Anticommuting sets for the XY model on an open ladder of three rungs

Each site has a spin ½ with Pauli matrices X, Y, Z, and a string is a product of these. Enclose the lowest eigenvalue E₀ of
  (a) H = 2X₁X₂ + 2X₁X₃ + 2X₂X₄ + 2X₃X₄ + 2X₃X₅ + 2X₄X₆ + 2X₅X₆ + Y₁Y₂ + Y₁Y₃ + Y₂Y₄ + 2Y₃Y₄ + Y₃Y₅ + Y₄Y₆ + Y₅Y₆
  (b) H = −2X₁X₂ − X₁X₃ − X₂X₄ − 4X₃X₄ − 2X₃X₅ − 2X₄X₆ − 2X₅X₆ − Y₁Y₂ − 4Y₁Y₃ − 4Y₂Y₄ − 2Y₃Y₄ − Y₃Y₅ − Y₄Y₆ − 2Y₅Y₆

Bounds are rounded outwards (lower ones down, upper ones up). Percentages come from the rounded numbers as printed.

(a) Giving each term its own lowest eigenvalue, E₀ ≥ −22. These terms anticommute:
  X₁X₂ with Y₁Y₃, Y₂Y₄
  X₁X₃ with Y₁Y₂, Y₃Y₄, Y₃Y₅
  X₂X₄ with Y₁Y₂, Y₃Y₄, Y₄Y₆
  X₃X₄ with Y₁Y₃, Y₂Y₄, Y₃Y₅, Y₄Y₆
  X₃X₅ with Y₁Y₃, Y₃Y₄, Y₅Y₆
  X₄X₆ with Y₂Y₄, Y₃Y₄, Y₅Y₆
  X₅X₆ with Y₃Y₅, Y₄Y₆
A sum Σ aP of mutually anticommuting strings squares to Σ a², so it is at least −√(Σ a²). Splitting the terms into such groups,
  2X₁X₂ + Y₁Y₃ ≥ −√(4 + 1) = −√5
  Y₁Y₂ + 2X₁X₃ ≥ −√(1 + 4) = −√5
  2X₂X₄ + 2Y₃Y₄ ≥ −√(4 + 4) = −2√2
  2X₃X₄ + Y₄Y₆ ≥ −√(4 + 1) = −√5
  Y₂Y₄ + 2X₄X₆ ≥ −√(1 + 4) = −√5
  2X₃X₅ + Y₅Y₆ ≥ −√(4 + 1) = −√5
  Y₃Y₅ + 2X₅X₆ ≥ −√(1 + 4) = −√5
and E₀ ≥ −2√2 − 6√5 ≥ −16.2449.

Putting a = ⟨P⟩ gives Σ⟨P⟩² ≤ 1 on any such set. These inequalities can be added with weights, even where the sets overlap. The weighted sets
  3 × {X₁X₃, Y₁Y₂}
  4 × {X₁X₂, Y₁Y₃}
  1 × {X₂X₄, Y₁Y₂}
  1 × {X₁X₂, Y₂Y₄}
  3 × {X₃X₄, Y₂Y₄}
  4 × {X₂X₄, Y₃Y₄}
  5 × {X₃X₅, Y₃Y₄}
  2 × {X₁X₃, Y₃Y₅}
  2 × {X₃X₄, Y₃Y₅}
  1 × {X₄X₆, Y₂Y₄}
  1 × {X₅X₆, Y₃Y₅}
  4 × {X₅X₆, Y₄Y₆}
  4 × {X₄X₆, Y₅Y₆}
add up to 5⟨X₁X₂⟩² + 5⟨X₁X₃⟩² + 5⟨X₂X₄⟩² + 5⟨X₃X₄⟩² + 5⟨X₃X₅⟩² + 5⟨X₄X₆⟩² + 5⟨X₅X₆⟩² + 4⟨Y₁Y₂⟩² + 4⟨Y₁Y₃⟩² + 5⟨Y₂Y₄⟩² + 9⟨Y₃Y₄⟩² + 5⟨Y₃Y₅⟩² + 4⟨Y₄Y₆⟩² + 4⟨Y₅Y₆⟩² ≤ 35. By Cauchy–Schwarz, with each squared coupling divided by its coefficient in that sum,
  ⟨H⟩² ≤ 35·(4/5 + 4/5 + 4/5 + 4/5 + 4/5 + 4/5 + 4/5 + 1/4 + 1/4 + 1/5 + 4/9 + 1/5 + 1/4 + 1/4) = 2345/9,
so E₀ ≥ −16.1418.

For an upper bound, start from the state with X₁X₂ = Y₁Y₂ = X₃X₄ = Y₃Y₄ = X₅X₆ = Y₅Y₆ = −1. With c = cos θ and s = sin θ, U = exp(iθG/2) has U†PU = cP + i·sPG if P anticommutes with G. Apply U in turn for
  G = X₁Z₃Y₄, c₁ = 3/5, s₁ = 4/5
  G = X₃Z₅Y₆, c₂ = 3/5, s₂ = 4/5
  G = Y₃Z₅X₆, c₃ = 24/25, s₃ = −7/25
  G = Z₁X₂Y₃, c₄ = 24/25, s₄ = −7/25
Only products of the fixed strings have nonzero means in the starting state, so ⟨X₁X₂⟩ = −c₄ = −24/25, ⟨X₁X₃⟩ = −s₁c₃ = −96/125, ⟨X₂X₄⟩ = −s₁ = −4/5, ⟨X₃X₄⟩ = −c₃c₄ = −576/625, ⟨X₃X₅⟩ = −s₂c₄ = −96/125, ⟨X₄X₆⟩ = −s₂ = −4/5, ⟨X₅X₆⟩ = −c₃ = −24/25, ⟨Y₁Y₂⟩ = −c₁ = −3/5, ⟨Y₁Y₃⟩ = s₄ = −7/25, ⟨Y₂Y₄⟩ = c₂s₄ = −21/125, ⟨Y₃Y₄⟩ = −c₁c₂ = −9/25, ⟨Y₃Y₅⟩ = s₃ = −7/25, ⟨Y₄Y₆⟩ = c₁s₃ = −21/125, ⟨Y₅Y₆⟩ = −c₂ = −3/5. This gives ⟨H⟩ = 2·(−24/25) + 2·(−96/125) + 2·(−4/5) + 2·(−576/625) + 2·(−96/125) + 2·(−4/5) + 2·(−24/25) − 3/5 − 7/25 − 21/125 + 2·(−9/25) − 7/25 − 21/125 − 3/5 = −14.7712.

Hence −16.1418 ≤ E₀ ≤ −14.7712, a gap of 9.3% of the trial energy's depth below the spectrum's mean (at 0). Numerically (uncertified) E₀ ≈ −15.1479, so the lower bound has 73% of the slack. In the numerical ground state the sets have Σ⟨P⟩² ≈ 0.94, 0.97, 0.94, 0.97, 0.89, 0.87, 0.87, 0.81, 0.89, 0.81, 0.97, 0.97, 0.94. Equality in the bound would need, among other things, ⟨Y₁Y₃⟩ ≈ −0.54, ⟨Y₄Y₆⟩ ≈ −0.54 and ⟨Y₃Y₄⟩ ≈ −0.48, where that state has −0.26, −0.26 and −0.36.

(b) Term by term, E₀ ≥ −29. Grouping the terms,
  −2X₁X₂ − 4Y₁Y₃ ≥ −√(4 + 16) = −2√5
  −Y₁Y₂ − X₁X₃ ≥ −√(1 + 1) = −√2
  −X₂X₄ − Y₄Y₆ ≥ −√(1 + 1) = −√2
  −4X₃X₄ − 4Y₂Y₄ ≥ −√(16 + 16) = −4√2
  −2Y₃Y₄ − 2X₃X₅ ≥ −√(4 + 4) = −2√2
  −Y₃Y₅ − 2X₅X₆ ≥ −√(1 + 4) = −√5
  −2X₄X₆ − 2Y₅Y₆ ≥ −√(4 + 4) = −2√2
and E₀ ≥ −10√2 − 3√5 ≥ −20.8504.

The weighted sets
  1 × {X₁X₃, Y₁Y₂}
  2 × {X₁X₂, Y₁Y₃}
  1 × {X₃X₄, Y₁Y₃}
  4 × {X₃X₄, Y₂Y₄}
  1 × {X₂X₄, Y₃Y₄}
  1 × {X₃X₅, Y₁Y₃}
  1 × {X₃X₅, Y₃Y₄}
  1 × {X₅X₆, Y₃Y₅}
  1 × {X₅X₆, Y₄Y₆}
  2 × {X₄X₆, Y₅Y₆}
add up to 2⟨X₁X₂⟩² + ⟨X₁X₃⟩² + ⟨X₂X₄⟩² + 5⟨X₃X₄⟩² + 2⟨X₃X₅⟩² + 2⟨X₄X₆⟩² + 2⟨X₅X₆⟩² + ⟨Y₁Y₂⟩² + 4⟨Y₁Y₃⟩² + 4⟨Y₂Y₄⟩² + 2⟨Y₃Y₄⟩² + ⟨Y₃Y₅⟩² + ⟨Y₄Y₆⟩² + 2⟨Y₅Y₆⟩² ≤ 15. By Cauchy–Schwarz,
  ⟨H⟩² ≤ 15·(4/2 + 1 + 1 + 16/5 + 4/2 + 4/2 + 4/2 + 1 + 16/4 + 16/4 + 4/2 + 1 + 1 + 4/2) = 423,
so E₀ ≥ −3√47 ≥ −20.5670.

For an upper bound, start from the state with X₁X₂ = Y₁Y₂ = X₃X₄ = Y₃Y₄ = X₅X₆ = Y₅Y₆ = 1. Apply U in turn for
  G = Z₁X₂Y₃, c₁ = 3/5, s₁ = −4/5
  G = X₄Y₅Z₆, c₂ = 12/13, s₂ = 5/13
  G = Y₁Z₂X₄, c₃ = 4/5, s₃ = 3/5
  G = Y₃Z₅X₆, c₄ = 12/13, s₄ = −5/13
Then ⟨X₁X₂⟩ = c₁ = 3/5, ⟨X₁X₃⟩ = s₃c₄ = 36/65, ⟨X₂X₄⟩ = s₃ = 3/5, ⟨X₃X₄⟩ = c₁c₄ = 36/65, ⟨X₃X₅⟩ = c₁s₂ = 3/13, ⟨X₄X₆⟩ = s₂ = 5/13, ⟨X₅X₆⟩ = c₄ = 12/13, ⟨Y₁Y₂⟩ = c₃ = 4/5, ⟨Y₁Y₃⟩ = −s₁ = 4/5, ⟨Y₂Y₄⟩ = −s₁c₂ = 48/65, ⟨Y₃Y₄⟩ = c₂c₃ = 48/65, ⟨Y₃Y₅⟩ = −s₄ = 5/13, ⟨Y₄Y₆⟩ = −c₃s₄ = 4/13, ⟨Y₅Y₆⟩ = c₂ = 12/13. This gives ⟨H⟩ = −2·(3/5) − 36/65 − 3/5 − 4·(36/65) − 2·(3/13) − 2·(5/13) − 2·(12/13) − 4/5 − 4·(4/5) − 4·(48/65) − 2·(48/65) − 5/13 − 4/13 − 2·(12/13) = −242/13 ≤ −18.6153.

Hence −20.5670 ≤ E₀ ≤ −18.6153, a gap of 10% of the trial energy's depth below the spectrum's mean (at 0). Numerically E₀ ≈ −19.1048, so the lower bound has 75% of the slack. In the ground state the sets have Σ⟨P⟩² ≈ 0.97, 0.93, 0.91, 0.91, 0.82, 0.76, 0.75, 0.97, 0.97, 0.93. Equality in the bound would need, among other things, ⟨X₃X₅⟩ ≈ 0.73, ⟨X₄X₆⟩ ≈ 0.73 and ⟨Y₃Y₅⟩ ≈ 0.73, where that state has 0.48, 0.48 and 0.40.